Lehmann's and Ritz's bounds from two functions for a well between two plateaus

A particle on the line has H = −d²/dx² + V with V = 20 tanh⁴x + 9 tanh²x + 4 tanh x (ħ²/2m = 1). E₀ < E₁ < … are its levels. Enclose E₀ and E₁ with 2 × 2 matrices.

Bounds, including those on roots, are rounded outwards (lower ones down, upper ones up). Percentage gaps come from the rounded numbers as printed.

Put t = tanh x ∈ (−1, 1), so that t′ = 1 − t² and V = 20t⁴ + 9t² + 4t, which tends to 25 on the left and 33 on the right.

Let E₂ mean the edge of the continuum if there is no third level. The Rosen–Morse potential V₀ = 30t² + 4t has levels eₙ = 30 − (5 − n)² − 4/(5 − n)² while 5 − n > √2, and a continuum from 26. Since
  V − V₀ + 441/80 = 20t⁴ − 21t² + 441/80 = 20(t² − 21/40)² ≥ 0
min–max gives E₂ ≥ 185/9 − 441/80 = 10831/720 > 15.

Put K = H − 15, and take χ₁ = φ = e^(−x/2) sech³x and χ₂ = tφ. Then Kχ₁ = (20t⁴ − 3t² + t − 49/4)φ and Kχ₂ = (20t⁵ − 11t³ − 17t/4 + 1)φ. Averaging over the normalized φ², (n + 6)⟨tⁿ⁺¹⟩ = n⟨tⁿ⁻¹⟩ − ⟨tⁿ⟩, so ⟨t⟩ = −1/6, ⟨t²⟩ = 1/6, ⟨t³⟩ = −1/16, ⟨t⁴⟩ = 1/16, ⟨t⁵⟩ = −1/32, ⟨t⁶⟩ = 1/32, ⟨t⁷⟩ = −7/384, ⟨t⁸⟩ = 7/384, ⟨t⁹⟩ = −3/256 and ⟨t¹⁰⟩ = 3/256. Then
  A₁₁ = (χ₁, Kχ₁) = ⟨20t⁴ − 3t² + t − 49/4⟩ = 5/4 − 1/2 − 1/6 − 49/4 = −35/3
  A₁₂ = (χ₁, Kχ₂) = ⟨20t⁵ − 11t³ − 17t/4 + 1⟩ = −5/8 + 11/16 + 17/24 + 1 = 85/48
  A₂₂ = (χ₂, Kχ₂) = ⟨20t⁶ − 11t⁴ − 17t²/4 + t⟩ = 5/8 − 11/16 − 17/24 − 1/6 = −15/16
  B₁₁ = (Kχ₁, Kχ₁) = ⟨400t⁸ − 120t⁶ + 40t⁵ − 481t⁴ − 6t³ + 149t²/2 − 49t/2 + 2401/16⟩ = 175/24 − 15/4 − 5/4 − 481/16 + 3/8 + 149/12 + 49/12 + 2401/16 = 835/6
  B₁₂ = (Kχ₁, Kχ₂) = ⟨400t⁹ − 280t⁷ + 20t⁶ − 297t⁵ + 9t⁴ + 295t³/2 − 29t²/4 + 849t/16 − 49/4⟩ = −75/16 + 245/48 + 5/8 + 297/32 + 9/16 − 295/32 − 29/24 − 283/32 − 49/4 = −1981/96
  B₂₂ = (Kχ₂, Kχ₂) = ⟨400t¹⁰ − 440t⁸ − 49t⁶ + 40t⁵ + 187t⁴/2 − 22t³ + 289t²/16 − 17t/2 + 1⟩ = 75/16 − 385/48 − 49/32 − 5/4 + 187/32 + 11/8 + 289/96 + 17/12 + 1 = 209/32
and the overlaps are S = [[1, −1/6], [−1/6, 1/6]]. A is negative definite, with determinant 17975/2304.

Write E = 15 − s. Ritz's det(A + sS) = 0 is 64s² − 1056s + 3595 = 0, with roots of at least 11.698 and 4.801. Lehmann's det(B + sA) = 0 is 71900s² − 1231100s + 4452359 = 0, with roots of at most 11.934 and 5.19. The latter is Ritz's method for 1/K on the vectors Kχ, and gives lower bounds on E₀ and E₁, since K has no third negative level.

So 3.066 ≤ E₀ ≤ 3.302 and 9.810 ≤ E₁ ≤ 10.199, gaps of 3.4% and 5.6% of the numerical spacing. The uncertified numerical values are 3.1086 and 10.0499.